Where the heavier nuclei go in HeH₅⁶⁺ as a piece of the simple cubic lattice

Sites 1–6 are fixed at (0,1,1), (1,0,1), (1,1,0), (1,1,1), (1,2,1) and (2,1,1), in units of 2.2. Arrangement I has He on 1; II has He on 3; III has He on 4. The other sites hold protons. An electron in ℝ³ has H = −½Δ − Σ Zᵢ/rᵢ in atomic units, Zᵢ being the 6 charges and rᵢ its distances to them. How do I, II and III rank by the ground energy E, and by E + U with the nuclear repulsion U?

Bounds are rounded outwards (lower ones down, upper ones up). Differences and the percentage come from the printed bounds.

First, each one's point group, its repulsion, and the upper bound from an atomic orbital exp(−Zᵢrᵢ) on the best site:
I (Cs): U = 6/2.2 + 11/√9.68 + 3/4.4 is in [6.94462, 6.94463]. Site 1 feels the potential 1/2.2 + 3/3.11 + 1/4.4 ≈ 1.65, and gives E ≤ −3.64.
II (C₄v): U = 6/2.2 + 12/√9.68 + 2/4.4 is in [7.03876, 7.03877]. Site 3 feels the potential 1/2.2 + 4/3.11 ≈ 1.74, and gives E ≤ −3.73.
III (C₄v): U = 10/2.2 + 8/√9.68 + 2/4.4 is in [7.57129, 7.57130]. Site 4 feels the potential 5/2.2 ≈ 2.27, and gives E ≤ −4.27.

By Lieb's monotonicity theorem, E can't fall if none of the 15 distances shrinks. No matching of equal nuclei does that for any two of I, II and III.

Write E = −k²/2. Relative to −½Δ + k²/2, each k/rᵢ has the eigenvalue 1/n on the nth shell of Sturmians (hydrogen orbitals with exponent k) about its site. Raising these to 1/(N+1) past shell N can only strengthen the attraction, and dropping them only weaken it, so finite matrices enclose E (Birman–Schwinger). The table has these enclosures, and how many of the 3 pairs they order.
N | I | II | III | by E | by E+U | time
2 | [−6.73, −2.16] | [−6.73, −2.18] | [−6.73, −2.41] | 0 | 0 | 60 ms
4 | [−4.56, −3.03] | [−4.56, −3.11] | [−4.72, −3.60] | 0 | 0 | 60 ms
6 | [−3.98, −3.41] | [−4.03, −3.55] | [−4.41, −4.11] | 2 | 0 | 0.1 s
8 | [−3.82, −3.55] | [−3.90, −3.66] | [−4.34, −4.19] | 2 | 0 | 0.5 s
10 | [−3.77, −3.61] | [−3.85, −3.72] | [−4.311, −4.234] | 2 | 0 | 1.9 s

N = 10 leaves open I/II in E, and I/II, I/III, II/III in E + U. The ground state is invariant under its point group, and the same shells give a floor ρ under the second invariant level. So an invariant Gaussian trial function with variance σ² has Temple's E ≥ ⟨H⟩ − σ²/(ρ − ⟨H⟩).
I: 441 functions (25 s) give E ≤ ⟨H⟩ ≤ −3.698943 and σ² ≤ 9.00×10⁻⁵; with ρ = −3.13, E(I) ≥ −3.698943 − 9.00×10⁻⁵/0.568943 ≥ −3.69911.
II: 184 functions (12 s) give E ≤ ⟨H⟩ ≤ −3.792428 and σ² ≤ 8.57×10⁻⁵; with ρ = −3.12, E(II) ≥ −3.792428 − 8.57×10⁻⁵/0.672428 ≥ −3.79256.
III: 184 functions (11 s) give E ≤ ⟨H⟩ ≤ −4.279257 and σ² ≤ 0.000187; with ρ = −2.76, E(III) ≥ −4.279257 − 0.000187/1.519257 ≥ −4.27939.

With the best bounds above, the differences in E are II − III in [0.48669, 0.48697] and I − II in [0.09331, 0.09362]. So III < II < I. The widest enclosure is 0.029% of the least difference between III and I, 0.580147. The differences in E + U are II − I in [0.00051, 0.00084] and III − II in [0.04555, 0.04585]. So I < II < III.